Ground-state bootstrap of a double well coupled to three harmonic modes

On the whole of ℝ⁴, with ħ = 1, H = ½(p_x² + p_y² + p_z² + p_w²) + V and
  V = 0.5(x² − 1)² + 0.25(y − x)² + 0.25(z − x²/2)² + 0.5(w − x/2)².
Bound the ground energy E₀ on both sides.

Bounds, including derived ones, are rounded outwards (lower ones down, upper ones up). Widths and growth factors come from the printed numbers, and keep two significant digits.

Expanded, V = 0.5625x⁴ − 0.25x²z − 0.625x² − 0.5xy − 0.5xw + 0.25y² + 0.25z² + 0.5w² + 0.5. The ground state is invariant under (x, y, w) → (−x, −y, −w). The partial derivatives of V are
  V_x = 2.25x³ − 0.5xz − 1.25x − 0.5y − 0.5w
  V_y = −0.5x + 0.5y
  V_z = −0.25x² + 0.5z
  V_w = −0.5x + w
Stationarity, ⟨[H, O]⟩ = 0, gives
  O = xp_x: ⟨p_x²⟩ = 2.25⟨x⁴⟩ − 0.5⟨x²z⟩ − 1.25⟨x²⟩ − 0.5⟨xy⟩ − 0.5⟨xw⟩
  O = yp_y: ⟨p_y²⟩ = −0.5⟨xy⟩ + 0.5⟨y²⟩
  O = zp_z: ⟨p_z²⟩ = −0.25⟨x²z⟩ + 0.5⟨z²⟩
  O = wp_w: ⟨p_w²⟩ = −0.5⟨xw⟩ + ⟨w²⟩
  O = p_z: −0.25⟨x²⟩ + 0.5⟨z⟩ = 0
  O = xp_y − yp_x: −2.25⟨x³y⟩ + 0.5⟨xyz⟩ − 0.5⟨x²⟩ + 1.75⟨xy⟩ + 0.5⟨y²⟩ + 0.5⟨yw⟩ = 0
So E₀ = ⟨ε⟩, with ε = 1.6875x⁴ − 0.625x²z − 1.25x² − xy − xw + 0.5y² + 0.5z² + w² + 0.5.

Every state has ⟨O†O⟩ ≥ 0, and the ground state also has ⟨O†[H, O]⟩ ≥ 0, as O cannot lower its energy.

Give weight 1 to x and weight 2 to y, z, w and each momentum. Both conditions, for all O up to a total weight, and stationarity, for products of two such O, form a semidefinite program in the moments. Its least and greatest ⟨H⟩ bound E₀, and its duals are checked exactly. The width between the bounds is relative to the zero-point energy, E₀ − min V ≈ 1.91.

constraints | free moments | lower | upper | width | seconds
⟨V⟩ with position moments only | 10 | 0 | none | — | 0.02
weight 2, without ⟨O†[H, O]⟩ ≥ 0 | 8 | 1.46 | none | — | 0.07
weight 2 (10 operators) | 8 | 1.46 | 2.08 | 0.32 | 0.09
weight 3 (18 operators) | 24 | 1.888 | 2.02 | 0.069 | 0.2
weight 4 (54 operators) | 66 | 1.905351 | 1.905394 | 2.3×10⁻⁵ | 2
weight 5 (90 operators) | 176 | 1.90536299 | 1.90536358 | 3.1×10⁻⁷ | 13

Trial states give E₀ ≤ 1.999 (Hartree product) and E₀ ≤ 1.9053649 (20 oscillator states a variable). The bootstrap's upper bound passes the first at weight 4.

With constraints left out at weight 4, each bound's distance from the opposite end of the best interval, [1.90536299, 1.90536358], grows by the factor in brackets:

restriction | lower | upper
momenta appear in no product | 1.879 (×2100) | 2.08 (×5600)
no product of two momenta | 1.90485 (×41) | 1.9080 (×85)
no O above weight 2 mixes variables | 1.8977 (×610) | 1.967 (×2000)
⟨O†O⟩ only without momenta | 1.887 (×1500) | 1.9099 (×150)
⟨O†[H, O]⟩ ≥ 0 only to weight 3, stationarity kept | 1.8986 (×540) | 2.02 (×3700)

The same constraints bound other means. The further columns are uncertified.

mean of | certified at weight 4 | a loose optimum at weight 2, without ⟨O†[H, O]⟩ ≥ 0 | Hartree product state
z | [0.27747, 0.27755] | 0.53 | 0.23
x² | [0.55495, 0.55509] | 1.070 | 0.46
y² | [0.91131, 0.91144] | 1.30 | 0.71
z² | [0.79956, 0.79960] | 0.99 | 0.76
w² | [0.56239, 0.56243] | 0.67 | 0.50
xy | [0.26845, 0.26858] | 0.70 | 0 within 10⁻⁴
z²w² | [0.45497, 0.45502] | not fixed | 0.38
yw | [0.11205, 0.11211] | 0.32 | 0 within 10⁻⁴
x⁴ | [0.73069, 0.73087] | 1.145 | 0.54

The loose optimum has ⟨x⁴⟩/⟨x²⟩² = 1.00, as if |x| took a single value, while the true ratio is in [2.371, 2.374]. The covariance of x and y is in [0.26845, 0.26858], so they are correlated. The harmonic approximation min V + ½Σω, with min V ≈ 0 and ω ≈ 0.62, 0.71, 0.98, 2.33, gives 2.32, which is provably too high.